A trapped particle with a non-parabolic dispersion

(a) A particle in five dimensions has the energy K + r², with ħ = 1 and K = p⁴/4 + p², where p is the size of its momentum. Enclose its lowest level with angular momentum ℓ = 1, written E₀.
(b) As in (a), with K = p⁴/2 + p².

Bounds are rounded outwards (lower ones down, upper ones up). Gaps and percentages come from the rounded numbers as printed.

(a) In momentum space the trap acts as the kinetic energy and K as the potential. Renaming p as r gives H = −∇² + V. Here V = r⁴/4 + r². Writing ψ = rYf(r), with Y a spherical harmonic, makes f a radial function in 7 dimensions, with ∇²f = f″ + 6f′/r and weight r⁶.

For real W(r), integrating ‖f′ + Wf‖² by parts gives H = A†A + U, with A = d/dr + W and U = V + div W − W², where div W = W′ + 6W/r (it is enough to treat f that vanish near r = 0). As A†A ≥ 0, E₀ ≥ inf U, and a number lies under U if the difference can be written with no negative term.

With W = ar, U = r⁴/4 + (1 − a²)r² + 7a, and inf U is largest near a = 1.48. For W = 3r/2,
  div W = 21/2 and W² = 9r²/4
  U = r⁴/4 − 5r²/4 + 21/2
  U − 143/16 = r⁴/4 − 5r²/4 + 25/16 = (1/4)(r² − 5/2)² ≥ 0
so E₀ ≥ 143/16 = 8.9375.

With W = br² + ar, U = (1/4 − b²)r⁴ − 2abr³ + (1 − a²)r² + 8br + 7a, and inf U is largest near a = 1.31 and b = 0.133. For W = r²/8 + 21r/16,
  div W = r + 147/16 and W² = r⁴/64 + 21r³/64 + 441r²/256
  U = 15r⁴/64 − 21r³/64 − 185r²/256 + r + 147/16
  U − 73/8 = 15r⁴/64 − 21r³/64 − 185r²/256 + r + 1/16 = (r − 8/5)²(15r²/64 + 27r/64 + 31/1280) + (1/320)(r − 2/5)² ≥ 0
so E₀ ≥ 73/8 = 9.125.

Upper bound. The mean energy of any trial state is at least E₀. The state f = e^(−ar²/2) has ⟨rⁿ⁺²⟩/⟨rⁿ⟩ = (n + 7)/(2a), and kinetic energy 7a/2. So ⟨H⟩ = 7a/2 + 63/(16a²) + 7/(2a), which has a minimum near a = 1.56, and a = 8/5 gives E₀ ≤ 28/5 + 1575/1024 + 35/16 = 47747/5120 < 9.3256.

A more flexible state does better. Take f = (1 + r²/2)φ with φ = e^(−r²), so that f′/φ = −r³ − r. Averaging over the normalized φ², ⟨rⁿ⁺²⟩/⟨rⁿ⟩ = (n + 7)/4, so ⟨r²⟩ = 7/4, ⟨r⁴⟩ = 63/16, ⟨r⁶⟩ = 693/64 and ⟨r⁸⟩ = 9009/256. Then
  norm = ⟨r⁴/4 + r² + 1⟩ = 63/64 + 7/4 + 1 = 239/64
  kinetic = ⟨r⁶ + 2r⁴ + r²⟩ = 693/64 + 63/8 + 7/4 = 1309/64
  potential = ⟨r⁸/16 + r⁶/2 + 5r⁴/4 + r²⟩ = 9009/4096 + 693/128 + 315/64 + 7/4 = 58513/4096
and E₀ ≤ (1309/64 + 58513/4096)/(239/64) < 9.3024.

So 9.1250 ≤ E₀ ≤ 9.3024, a gap of 1.9% of the height above the bottom of the well. Numerically (uncertified) E₀ ≈ 9.29941. On the same scale the lower bounds 8.9375 and 9.1250 miss it by 3.9% and 1.9%, and the upper bounds 9.3256 and 9.3024 by 0.28% and 0.032%.

(b) Here V = r⁴/2 + r².

With W = ar, U = r⁴/2 + (1 − a²)r² + 7a, and inf U is largest near a = 1.74. For W = 5r/3,
  div W = 35/3 and W² = 25r²/9
  U = r⁴/2 − 16r²/9 + 35/3
  U − 817/81 = r⁴/2 − 16r²/9 + 128/81 = (1/2)(r² − 16/9)² ≥ 0
so E₀ ≥ 817/81 > 10.0864.

With W = br² + ar, U = (1/2 − b²)r⁴ − 2abr³ + (1 − a²)r² + 8br + 7a, and inf U is largest near a = 1.49 and b = 0.208. For W = r²/5 + 3r/2,
  div W = 8r/5 + 21/2 and W² = r⁴/25 + 3r³/5 + 9r²/4
  U = 23r⁴/50 − 3r³/5 − 5r²/4 + 8r/5 + 21/2
  U − 83/8 = 23r⁴/50 − 3r³/5 − 5r²/4 + 8r/5 + 1/8 = (r − 3/2)²(23r²/50 + 39r/50 + 11/200) + r/100 + 1/800 ≥ 0
so E₀ ≥ 83/8 = 10.375.

Upper bound. The state f = e^(−ar²/2) has ⟨rⁿ⁺²⟩/⟨rⁿ⟩ = (n + 7)/(2a), and kinetic energy 7a/2. So ⟨H⟩ = 7a/2 + 63/(8a²) + 7/(2a), which has a minimum near a = 1.85, and a = 9/5 gives E₀ ≤ 63/10 + 175/72 + 35/18 = 427/40 = 10.675.

A more flexible state does better. Take f = (1 + 7r²/12)φ with φ = e^(−7r²/6), so that f′/φ = −49r³/36 − 7r/6. Averaging over the normalized φ², ⟨rⁿ⁺²⟩/⟨rⁿ⟩ = 3(n + 7)/14, so ⟨r²⟩ = 3/2, ⟨r⁴⟩ = 81/28, ⟨r⁶⟩ = 2673/392 and ⟨r⁸⟩ = 104247/5488. Then
  norm = ⟨49r⁴/144 + 7r²/6 + 1⟩ = 63/64 + 7/4 + 1 = 239/64
  kinetic = ⟨2401r⁶/1296 + 343r⁴/108 + 49r²/36⟩ = 1617/128 + 147/16 + 49/24 = 9163/384
  potential = ⟨49r⁸/288 + 133r⁶/144 + 5r⁴/3 + r²⟩ = 11583/3584 + 5643/896 + 135/28 + 3/2 = 56811/3584
and E₀ ≤ (9163/384 + 56811/3584)/(239/64) < 10.6346.

So 10.3750 ≤ E₀ ≤ 10.6346, a gap of 2.4% of the height above the bottom of the well. Numerically (uncertified) E₀ ≈ 10.63097. On the same scale the lower bounds 10.0864 and 10.3750 miss it by 5.1% and 2.4%, and the upper bounds 10.6750 and 10.6346 by 0.41% and 0.034%.